Weighted clusters for a compass–Heisenberg-type model on a bond-depleted kagome lattice, K = (−1, −1), J = −0.2

Spins 1/2 with Pauli matrices σ = (X, Y, Z) sit on an infinite kagome lattice with 1/3 of its bonds removed. Its 2D cell has nine sites (A1 to A6, B1 to B3), and A5(−1,1) is A5 shifted by (−1,1) cells. Each cell's twelve bonds form two symmetry classes:
class 1, K₁ = −1: x-bonds A1–B2, A3–B1, A6–B3; y-bonds A2–B1, A4–B2, A5–B3 (making three-site paths)
class 2, K₂ = −1: x-bonds A1–A5(−1,1), A2–A6(0,1), A3–A4(1,0); y-bonds A1–A2, A3–A5, A4–A6 (making hexagons)
H = Σ K σᵞᵢσᵞⱼ + J Σ σᵢ·σⱼ counts each bond once, with J = −0.2. Here γ is the bond's own axis. Bound the ground-state energy per site, e.

Bounds are rounded outwards (lower ones down, upper ones up). Unless stated otherwise, gaps and percentages come from the printed numbers.

Let k₁, k₂ be the means of ⟨σᵞσᵞ⟩ over each class and c₁, c₂ those of ⟨σ·σ⟩ over each class. Then e = −(2/3)k₁ − (2/3)k₂ − (2/15)c₁ − (2/15)c₂. A symmetry that permutes the bonds' axes permutes X, Y and Z with them, by a rotation that includes time reversal if the permutation is odd. One bond is diagonal in Bell states, with levels 1.6, 0.8, −1.2, −1.2. Term by term, e ≥ −(4/3) × 1.2 = −1.6000.

Any state bounds e from above. These repeat a unit along the given cell vectors, perhaps with commuting or disjoint gates on top, so that interval arithmetic can evaluate them on the infinite lattice.
optimized unit | repeated by | e ≤
nine unentangled spins | (1,0) (0,1) | −0.9571
nine spins with 12 commuting gates exp(−iθSᶻSᶻ), one a bond, in local axes | (1,0) (0,1) | −1.0443
one 15-site and one 12-site cluster | (1,0) (1,−3) | −1.0273
one 16-site, one 10-site and one 1-site cluster joined by five 4-site and two 3-site gates | (1,1) (1,−2) | −1.0506

For Anderson's cluster bound, spread one cell's total couplings, −6 for k₁, −6 for k₂, −1.2 for c₁ and −1.2 for c₂, over the matching terms in a cluster, to make an operator W. Averaged over its symmetry copies, ⟨W⟩ = 9e in the ground state, so e ≥ λ/9 for its lowest eigenvalue λ. The weights can be tuned, and other terms added with weights that cancel over equivalent places, since neither changes that average. These are six of 48 clusters tried with tuned weights, each the best trade-off of bound and simplicity in its size range, except IV, picked as a weaker contrast:
I, A1 with its three neighbours and one further site: A1, A2, B2, A5(−1,1), A4
II, B1 with its two neighbours and four further sites: B1, A2, A3, A1, A4(1,0), A5, A6(0,1)
III, a class-1 bond with its three neighbours and four further sites: A1, B2, A5(−1,1), A2, A4, A6, B1, A6(0,1), A3(−1,0)
IV, a 9-site ring: A1, A2, B1, A3, A5, B3, A6, A4, B2
V, A1 with its three neighbours and seven further sites: A1, A2, B2, A5(−1,1), B1, A3(−1,1), A6(0,1), A4, B3(−1,1), A4(0,1), A3
VI, a 9-site ring with three of its six neighbours: A1, A2, B1, A3, A5, B3, A6, A4, B2, A3(−1,0), A6(0,1), A1(1,−1)

The table has certified lower bounds on e, with the number of free weights in brackets. The gap is from a row's best bound to the best trial state's energy, relative to that energy's magnitude, 1.0506.
cluster | sites | bonds by class | equal weights | tuned weights | added pair terms | added four-site terms | gap | seconds
I | 5 | 2+2 | −1.1545 | −1.1344 (4) | −1.1246 (9) | none free | 7.0% | 0.1
II | 7 | 2+4 | −1.1350 | −1.1123 (2) | −1.1080 (4) | none free | 5.5% | 0.2
III | 9 | 3+5 | −1.1488 | −1.0994 (12) | −1.0832 (55) | not run | 3.1% | 4
IV | 9 | 6+3 | −1.3127 | −1.1704 (2) | −1.1677 (5) | not run | 11% | 0.2
V | 11 | 5+6 | −1.1365 | −1.0881 (18) | −1.0741 (113) | not run | 2.2% | 40
VI | 12 | 6+6 | −1.0950 | −1.0930 (4) | −1.0810 (16) | not run | 2.9% | 3
On V, tuned weights close 56% of the gap from −1.1365 and added pair terms 16%. The 7 sites of II beat the 9 of IV by 0.0597.

Number the sites of VI from 1 to 12. Each row's terms share its weight evenly.
for | terms | equal weight | mean in a ground state of that W | tuned weight
k₁ | 1–9, 3–4, 6–7 | −3 | 0.590 | −3.1
k₁ | 2–3, 5–6, 8–9 | −3 | 0.679 | −2.9
k₂ | 1–2, 4–5, 7–8 | −3 | 0.679 | −3.1
k₂ | 2–11, 5–12, 8–10 | −3 | 0.598 | −2.9
c₁ | 1–9, 3–4, 6–7 | −0.6 | 0.975 | −0.5
c₁ | 2–3, 5–6, 8–9 | −0.6 | 0.870 | −0.7
c₂ | 1–2, 4–5, 7–8 | −0.6 | 0.870 | −0.8
c₂ | 2–11, 5–12, 8–10 | −0.6 | 0.979 | −0.4
Equal weights let k₁ be 0.590 on 1–9 but 0.679 on the equivalent 2–3. Tuning gives these two terms the weights −1.0 and −0.97, and both means become 0.630 in a mixture of the tuned W's lowest states. With these rounded weights, interval Cholesky factorization proves W ≥ −9.8373, so e ≥ −1.0931. The table's −1.0930 comes from a separate certificate, with the weights tuned to seven decimals.

That optimum still tells apart operators that the lattice makes equivalent. Added terms equalize the sets (a), (b) and (c) in turn, each the best of up to four tried, using three of the twelve further free weights.
set | added terms | mean just before its turn | weight
(a) | Y₁Y₉, Y₃Y₄, Y₆Y₇ | 0.615 | 0.49
(a) | X₂X₃, X₅X₆, X₈X₉ | 0.504 | −0.49
(b) | Y₂Y₉, Y₃Y₅, Y₆Y₈ | 0.435 | −0.93
(b) | X₉X₁₀, X₃X₁₁, X₆X₁₂ | 0.529 | 0.93
(c) | X₁X₂, X₄X₅, X₇X₈ | 0.517 | −0.26
(c) | Y₂Y₁₁, Y₈Y₁₀, Y₅Y₁₂ | 0.641 | 0.26
The eight earlier weights are now −3.39, −2.61, −3.17, −2.83, 0.06, −1.26, −0.08, −1.12. With this rounding, W ≥ −9.7563, so e ≥ −1.0841, a gain of 0.009. With unrounded weights, the three steps bring 21%, 58% and 21% of the gain. The table's −1.0810 comes from a separate certificate, with all 16 free weights tuned to seven decimals.

The best lower bound is the table's entry for V with added pair terms, whose certificate isn't printed. So −1.0741 ≤ e ≤ −1.0506, which is 0.0935 to 0.1170 below the unentangled state's −0.9571. Diagonalizing 9 sites with periods (1,0) (0,1) gives an uncertified −1.0692.
uncertified mean | optimum of cluster V | best trial state | difference × coefficient in e
k₁ | 0.6561 | 0.6372 | 0.0126
k₂ | 0.5886 | 0.5724 | 0.0108
c₁ | 0.9310 | 0.9277 | 0.0004
c₂ | 0.9010 | 0.9045 | −0.0005
The last column adds up to 0.0233, which differs from cluster V's gap of 0.0235 owing to rounding.

Retuning cluster V, without added terms, at other values of J gives these bounds, beside its uncertified means:
J | e ≥ | k₁ | k₂ | c₁ | c₂
−0.8 | −1.8513 | 0.64 | 0.58 | 0.98 | 0.97
−0.6 | −1.5929 | 0.64 | 0.59 | 0.97 | 0.96
−0.4 | −1.3377 | 0.65 | 0.59 | 0.96 | 0.94
0 | −0.8540 | 0.67 | 0.61 | 0.67 | 0.59
0.2 | −0.7335 | 0.67 | 0.59 | 0.39 | 0.41
0.6 | −0.8174 | −0.14 | −0.11 | −1.27 | −1.19
Used as a trial state at another J, the original ground state has energy e + ((2/3)c₁ + (2/3)c₂)(J + 0.2), which can't be below that row's bound. Since e ≤ −1.0506, J = 0 gives (2/3)c₁ + (2/3)c₂ ≥ (−0.8540 + 1.0506)/0.2 ≥ 0.983.